Cluster expansion of a lattice gas on the Shastry–Sutherland lattice: how to share the energy among clusters

The infinite Shastry–Sutherland lattice has sites (1,−2), (−2,−1), (2,1), (−1,2), repeated with periods (6,0) and (0,6), with metric R² = x² + y². Each site has an occupation n = 0 or 1, and H = Σ V nᵢnⱼ + Σ W nᵢnⱼnₖ + Σ Y nᵢnⱼnₖnₗ − Σ μ nᵢ, counting each pair once, with couplings labelled by symmetry class. W acts on every image of the triangle (2,1), (−1,2), (1,4) (1 per site). Y acts on every image of the square (1,−2), (−2,−1), (2,1), (−1,2) (1/2 per site).

class | R² | example | pairs per site
1 | 8 | (4,−1) to (2,1) | 1/2
2 | 10 | (2,1) to (−1,2) | 2
3 | 20 | (−2,−1) to (2,1) | 1

Bound the ground-state energy per site, E₀, for (V₁, V₂, V₃, W, Y, μ) = (6, 4, −3, 1, 1, 5), (4, 1, −1, 2, 1, 2) and (4, 2, −1, 1, −1, 10).

With spatial averages θ = ⟨n⟩, P = ⟨nᵢnⱼ⟩, T = ⟨nᵢnⱼnₖ⟩ and U = ⟨nᵢnⱼnₖnₗ⟩, the energy per site is E = (1/2)V₁P₁ + 2V₂P₂ + V₃P₃ + WT + (1/2)YU − μθ. If a cluster's energy ε averages to E over its symmetry images, then E₀ ≥ min ε. Equal shares divide each coefficient by the number of such terms in the cluster. Optimized shares, from a linear program, move weight between terms that are congruent under the lattice's symmetries. Consistent marginals also allow differences of congruent products that are not in H, which average to zero too. Every bound is checked exactly on all states. The clusters need not be nested, and a site's letter also stands for its value.

sites | cluster | terms in θ, P₁, P₂, P₃, T, U | states up to symmetry
8 | a (−1,−4), b (1,−2), c (−2,−1), d (4,−1), e (−4,1), f (2,1), g (−1,2), k (1,4) | 8, 4, 8, 2, 4, 1 | 70
9 | a (1,−2), b (−2,−1), c (4,−1), d (2,1), e (−1,2), f (5,2), g (1,4), k (−2,5), l (4,5) | 9, 2, 12, 4, 4, 2 | 288
12 | a (2,−5), b (5,−4), c (1,−2), d (7,−2), e (−2,−1), f (4,−1), g (2,1), k (8,1), l (−1,2), m (5,2), o (1,4), p (4,5) | 12, 3, 16, 8, 4, 4 | 1104

For (6, 4, −3, 1, 1, 5), take particles only where x ≡ 1 mod 2 (4-site cell). Its moments (θ, P₁, P₂, P₃, T, U) are (1/2, 1/2, 0, 1/2, 0, 0), so E₀ ≤ −5/2. The table gives a lowest state of each cluster under equal shares, and its lower bounds. Gaps, in brackets, are relative to the ordering energy (a uniformly random configuration’s energy minus this one’s), −11/32 + 5/2 = 69/32. An entry “same” repeats the bound to its left.

sites | lowest state | equal | optimized | marginals
8 | 00100100 | −11/4 (12%) | −8/3 (7.7%) | −5/2
9 | 010100011 | −67/18 (57%) | −5/2 | same
12 | 100011110001 | −3 (23%) | −5/2 | same

So E₀ = −5/2. On 8 sites equal shares pick 00100100, which, averaged over the cluster's symmetries, gives ⟨b⟩ = 1/2 but ⟨a⟩ = 0, although these are congruent. On 8 sites optimized shares still allow 00100100 (2/3) and 10011001 (1/3), which give ⟨af⟩ = 0 but ⟨ad⟩ = 1/3.

For (4, 1, −1, 2, 1, 2), take particles only where 3x − y ≡ 1, 11 mod 12 (8-site cell). Its moments are (1/2, 0, 1/4, 1/2, 0, 1/4), so E₀ ≤ −7/8. Gaps, in brackets, are relative to the ordering energy, 1/32 + 7/8 = 29/32.

sites | lowest state | equal | optimized | marginals
8 | 00100100 | −1 (14%) | same | −7/8
9 | 010100011 | −25/18 (57%) | −9/10 (2.8%) | −7/8
12 | 011000111001 | −9/8 (28%) | −9/10 (2.8%) | −7/8

So E₀ = −7/8. On 9 sites equal shares pick 010100011, which gives ⟨c⟩ = 0 but ⟨b⟩ = 1.

For (4, 2, −1, 1, −1, 10), take vacancies only where x − y ≡ 1, 11 mod 12 (8-site cell). Its moments are (3/4, 1/2, 1/2, 3/4, 1/4, 1/2), so E₀ ≤ −21/4. Gaps, in brackets, are relative to the ordering energy, −117/32 + 21/4 = 51/32.

sites | lowest state | equal | optimized | marginals
8 | 10111101 | −6 (47%) | −11/2 (16%) | −21/4
9 | 110101111 | −58/9 (75%) | −21/4 | same
12 | 101111011111 | −71/12 (42%) | −21/4 | same

So E₀ = −21/4. On 8 sites optimized shares still allow 01100110 (1/3) and 10111101 (2/3), which give ⟨abf⟩ = 0 but ⟨abd⟩ = 1/3.

The linear programs for the two largest clusters took 0.1 s on 9 sites and 0.4 s on 12 sites.